Heat-bath dynamics of an Ising chain with second-neighbour coupling

Each site of an infinite chain has a spin + or −. A configuration's weight has a factor 1/2 for each pair of equal neighbours and 2/3 for each equal pair at distance 2. At rate 1 each site is redrawn given all the others. Bound the generator's gap Δ in equilibrium.

All bounds are rounded outwards (lower ones down, upper ones up). The percentage width comes from the printed bounds, as does the percentage after “at least”, which is rounded down.

Minus the generator is H = Σhᵢ, with projectors hᵢ = 1 − (conditional average over site i). In each context, with a dot for that site, the odds of +:− are
1:9 in ++·++
1:4 in ++·+− −+·++
4:9 in ++·−+ +−·++
1:1 in ++·−− +−·+− −+·−+ −−·++
16:9 in +−·−+
4:1 in +−·−− −−·−+
9:16 in −+·+−
9:4 in −+·−− −−·+−
9:1 in −−·−−

Path coupling gives Δ ≥ κ if a one-site difference between two copies always heals faster, by κ, than it spreads. It spreads to a neighbour at the difference of that neighbour's two flip rates. The worst contexts, one for each net rate:
context | healing rate | spreading rates at offsets −2,−1,1,2 | net
++−+·+−++ | 1 | 1/10, 108/325, 108/325, 1/10 | 44/325
+−+−·+++− | 1 | 4/25, 3/10, 3/10, 4/25 | 2/25
++++·−−++ | 1 | 1/10, 3/10, 108/325, 5/26 | 49/650
+++−·−+++ | 1 | 5/26, 3/10, 3/10, 5/26 | 1/65
++−−·++−+ | 1 | 5/26, 108/325, 108/325, 5/26 | −16/325
So it fails.

H² is H plus anticommutators, and only nearby ones can be negative. They obey {hᵢ,hⱼ} ≥ −c(hᵢ + hⱼ), with c the largest canonical correlation below 1 between the two sites, given the rest. The leading cases at each distance, one for each nonzero value:
context | joint weights | c²
++··++ | [[4,36], [36,81]] | 972²/(40·117·40·117) = 729/16900
++··+− | [[1,4], [9,9]] | 27²/(5·18·10·13) = 81/1300
++··−+ | [[4,9], [16,9]] | 108²/(13·25·20·18) = 162/1625
++··−− | [[1,1], [4,1]] | 3²/(2·5·5·2) = 9/100
+−··+− | [[36,64], [81,36]] | 3888²/(100·117·117·100) = 11664/105625
++·+·++ | [[1,9], [9,36]] | 45²/(10·45·10·45) = 1/100
++·+·+− | [[1,4], [9,16]] | 20²/(5·25·10·20) = 2/125
++·+·−+ | [[4,9], [36,36]] | 180²/(13·72·40·45) = 1/52
++·−·++ | [[4,9], [9,9]] | 45²/(13·18·13·18) = 25/676
++·−·−+ | [[16,9], [36,9]] | 180²/(25·45·52·18) = 2/65
+−·−·−+ | [[64,36], [36,9]] | 720²/(100·45·100·45) = 16/625
So c ≤ 108/325 and 5/26 at distances 1 and 2: H² ≥ (1 − 2Σc)H has coefficient −0.0492 and fails.

The transfer matrix on ++, +−, −+, −− is [[2,6,0,0], [0,0,4,3], [3,4,0,0], [0,0,6,2]]/6. From (18x² + 6x + 5)(18x² − 18x − 5) = 0 its top eigenvalue is (3 + √19)/6, with left vector (1, 1.786, 1.786, 1) and right (1, 0.8931, 0.8931, 1). Unrounded, these give P(+++) = 0.0524, P(++−) = 0.140, P(+−+) = 0.167, P(+−−) = 0.140, P(−++) = 0.140, P(−+−) = 0.167, P(−−+) = 0.140, P(−−−) = 0.0524, which add up to 1 before rounding.

Upper bounds. A test function Σₓe^(ikx)uₓ gives Δ ≤ f/S, its Dirichlet form over its variance, per site. Below, [w] is 1 where the string w occurs and 0 elsewhere. For u = spin at k = 2π/3, f sums probability × rate × |change|² over one direction of each move that contributes: ++(−→+)++ 0.0348 × 1/10 × 4; ++(−→+)+− 0.0414 × 1/5 × 4; ++(−→+)−+ 0.0466 × 4/13 × 4; ++(−→+)−− 0.0174 × 1/2 × 4; −+(−→+)++ 0.0414 × 1/5 × 4; −+(−→+)+− 0.0494 × 9/25 × 4; −+(−→+)−+ 0.0555 × 1/2 × 4; −+(−→+)−− 0.0207 × 9/13 × 4; +−(−→+)++ 0.0466 × 4/13 × 4; +−(−→+)+− 0.0555 × 1/2 × 4; +−(−→+)−+ 0.0278 × 16/25 × 4; +−(−→+)−− 0.0104 × 4/5 × 4; −−(−→+)++ 0.0174 × 1/2 × 4; −−(−→+)+− 0.0207 × 9/13 × 4; −−(−→+)−+ 0.0104 × 4/5 × 4; −−(−→+)−− 0.00387 × 9/10 × 4. S is the Fourier sum of the covariances at all distances, and both come from unrounded values. The best few distinct bounds from each length of string, with k the best multiple of π/2 or π/3 for each u:
u | mean | covariance at distance 0, 1, … | k | S | f | Δ ≤
spin | 0 | 1.00, −0.229, −0.122 | 2π/3 | 1.522 | 0.8239 | 0.542
[++] | 0.193 | 0.156, 0.0152, −0.0229 | π/2 | 0.210 | 0.206 | 0.981
[+−] | 0.307 | 0.213, −0.0945, −0.00366 | 2π/3 | 0.3527 | 0.2711 | 0.769
[++−] | 0.140 | 0.121, −0.0197, −0.0197 | π/2 | 0.1651 | 0.1847 | 1.12
[+−+] | 0.167 | 0.139, −0.0279, 0.0214 | π | 0.223 | 0.210 | 0.942
[+−−+] | 0.102 | 0.0917, −0.0104, −0.0104, 0.00802 | 2π/3 | 0.130 | 0.139 | 1.07
Optimizing u on 3, 4, 5, 7, 9 sites (4, 8, 16, 64, 256 parameters, 0.4 s) gives Δ ≤ 0.5388, 0.5382, 0.53814, 0.53813, 0.53813 at k = 31π/48.

Lower bounds. Let εₘ be the least nonzero level of m consecutive terms with the worst fixed boundary. Terms more than 2 apart commute, so their products are ≥ 0, and ‖h‖ ≤ 1. Squaring the block and adding its translates, as Knabe did, then gives Δ ≥ (mεₘ − 2²)/(m − 2). Gosset and Mozgunov's weights j(m + 1 − j) on the terms give (225/196)(ε₈ − 8/15) at m = 8. A semidefinite program also finds a γ for which H² − γH splits into positive m-term pieces and positive distant products, so Δ ≥ γ.
m | largest matrix | εₘ ≥ | that boundary | Knabe | Gosset–Mozgunov | unknowns in the program | γ | seconds
3 | 8 | 0.6449 | +−…+− | none | none | 96 | 0.525 | 0.05
4 | 16 | 0.6409 | +−…−+ | none | none | 448 | 0.5359 | 0.1
5 | 32 | 0.6019 | +−…−+ | none | none | 1920 | 0.53715 | 2
6 | 64 | 0.5977 | +−…+− | none | none | – | not run | 0.03
7 | 128 | 0.5863 | +−…−+ | 0.0208 | none | – | not run | 0.1
8 | 256 | 0.5745 | +−…−+ | 0.0993 | 0.0472 | – | not run | 0.5

So 0.53715 ≤ Δ ≤ 0.53813, a width of 0.18% of the upper bound. The level ε₈ exceeds Δ by at least 6.7%.